Hydrogen in a spherical cavity with a harmonic potential: local-energy bounds

In atomic units, H = −½∇² − 1/r + 0.00125r² acts in the 3D continuum region r < 5, with ψ = 0 at r = 5. Bound E, the lowest level with ℓ = 3, from both sides. Levels are counted within that sector.

Bounds, including intermediate ones, are rounded outwards (lower ones down, upper ones up). Gaps and shortfalls come from the printed numbers.

The term 0.00125r² is at least 0. Removing the wall at r = 5 lowers every level, to the Coulomb level n = 3 + 1 = 4, so E ≥ −1²/(2·4²) = −0.03125. A share 0.18 of the kinetic energy holds −1/r above its level n = 4, −0.03125/0.18. The other 0.82 sees the empty cavity, whose lowest level exceeds 0.9766, so E ≥ 0.82·0.9766 − 0.03125/0.18 ≥ 0.6272. The tangent 1/r ≤ (13/8)/r² + 2/13 turns the empty cavity's Bessel order 7/2 into 3. That function's first positive zero exceeds 6.38, so E ≥ 6.38²/50 − 2/13 ≥ 0.6602.

Put r = 5x and write the radial function as r³ f(x). On 0 < x < 1,
  Hf = [−16x f″ − 128f′ − (160 − 25x³)f]/(800x).
The boundary condition is f(1) = 0. If f > 0 inside, E lies between the extremes of the local energy e = Hf/f (Barta). For e to stay finite, f needs f′(0) = −(5/4)f(0) (the cusp) and f″(1) = −8f′(1).

For f = a₀ + a₁x + a₂x² + a₃x³ that means 5a₀ + 4a₁ = 0, a₀ + a₁ + a₂ + a₃ = 0 and 4a₁ + 9a₂ + 15a₃ = 0, so f = 24 − 30x − 5x² + 11x³ = (1 − x)(24 − 6x − 11x²). Then e = (1248 + 352x + 120x² − 30x³ − 55x⁴)/(3840 − 960x − 1760x²), which is least at x = 0 and greatest at x = 1, so 0.325 ≤ E ≤ 327/224.

Degree 4 allows:
  f = (1 − x)(16 − 4x − 19x² + 10x³) = 16 − 20x − 15x² + 29x³ − 10x⁴,
  f′ = −20 − 30x + 87x² − 40x³,
  f″ = −30 + 174x − 120x²,
  800x·Hf = 7520x − 11520x² + 2800x³ + 1100x⁴ − 375x⁵ + 725x⁶ − 250x⁷,
  e = (1504 − 800x − 240x² − 20x³ − 95x⁴ + 50x⁵)/(2560 − 640x − 3040x² + 1600x³).
Expand both polynomials in x^j(1 − x)^(5 − j):
j | numerator | denominator | ratio
0 | 1504 | 2560 | 0.588
1 | 6720 | 12160 | 0.553
2 | 11600 | 20000 | 0.580
3 | 9500 | 14240 | 0.667
4 | 3465 | 4320 | 0.802
5 | 399 | 480 | 0.831
The denominators are positive, so f has no other zero and e is a weighted mean of the ratios. Rows 1 and 5, rounded outwards, prove 0.552 ≤ E ≤ 0.832.

Degree 9 does better:
  f = (1 − x)(308 − 77x − 448x² + 114x³ + 280x⁴ − 41x⁵ − 183x⁶ + 114x⁷ − 21x⁸) = 308 − 385x − 371x² + 562x³ + 166x⁴ − 321x⁵ − 142x⁶ + 297x⁷ − 135x⁸ + 21x⁹,
  f′ = −385 − 742x + 1686x² + 664x³ − 1605x⁴ − 852x⁵ + 2079x⁶ − 1080x⁷ + 189x⁸,
  f″ = −742 + 3372x + 1992x² − 6420x³ − 4260x⁴ + 12474x⁵ − 7560x⁶ + 1512x⁷,
  800x·Hf = 168448x − 210400x² − 199084x³ + 271975x⁴ + 219301x⁵ − 428926x⁶ + 215830x⁷ − 34809x⁸ − 6910x⁹ + 7425x¹⁰ − 3375x¹¹ + 525x¹²,
  e = (168448 − 41952x − 241036x² + 30939x³ + 250240x⁴ − 178686x⁵ + 37144x⁶ + 2335x⁷ − 4575x⁸ + 2850x⁹ − 525x¹⁰)/(246400 − 61600x − 358400x² + 91200x³ + 224000x⁴ − 32800x⁵ − 146400x⁶ + 91200x⁷ − 16800x⁸).
Expand both polynomials in x^j(1 − x)^(10 − j):
j | numerator | denominator | ratio
0 | 168448 | 246400 | 0.683636
1 | 1642528 | 2402400 | 0.683703
2 | 6961556 | 10175200 | 0.684169
3 | 16806139 | 24574400 | 0.683888
4 | 25567917 | 37396800 | 0.683693
5 | 25637401 | 37487200 | 0.683897
6 | 17195787 | 25136000 | 0.684110
7 | 7643492 | 11172800 | 0.684116
8 | 2162633 | 3160800 | 0.684204
9 | 352488 | 515200 | 0.684177
10 | 25182 | 36800 | 0.684293
Rows 0 and 10, rounded outwards, prove 0.683636 ≤ E ≤ 0.684294.

The next level in the sector is Δ ≈ 1.12 higher. Polynomials fitted to flatten e about a numerical solution's energy, checked exactly, give:
degree | lower | upper | gap/Δ | seconds
5 | 0.649 | 0.720 | 0.063 | 0.006
7 | 0.6830 | 0.6851 | 0.0019 | 0.009
9 | 0.684030 | 0.684062 | 2.9e-5 | 0.01
11 | 0.68404558 | 0.68404589 | 2.8e-7 | 0.01

At E ≈ 0.6840 the eigenfunction's series begins 1 − 1.25x − 1.21x² + 1.83x³ + 0.557x⁴ − 1.17x⁵, and f/308 begins 1 − 1.25x − 1.20x² + 1.82x³ + 0.539x⁴ − 1.04x⁵. The printed f of degree 9 has ⟨r⟩ ≈ 3.351, against 3.351 for the eigenfunction (both uncertified). Its bounds are 5.9e-4 Δ apart, while its mean energy is only 6.3e-9 Δ above E (from unrounded values). The comparison bounds fall short of the best upper bound by 0.64 Δ (free atom), 0.051 Δ (shared kinetic energy) and 0.021 Δ (inverse-square tangent).

Local-energy bounds on the same level with ∂ψ/∂r = −σψ at r = 5:
σ | lower | upper
0 | 0.1886 | 0.1887
0.2 | 0.2689 | 0.2690
2 | 0.5429 | 0.5430
∞ (ψ = 0) | 0.6840 | 0.6841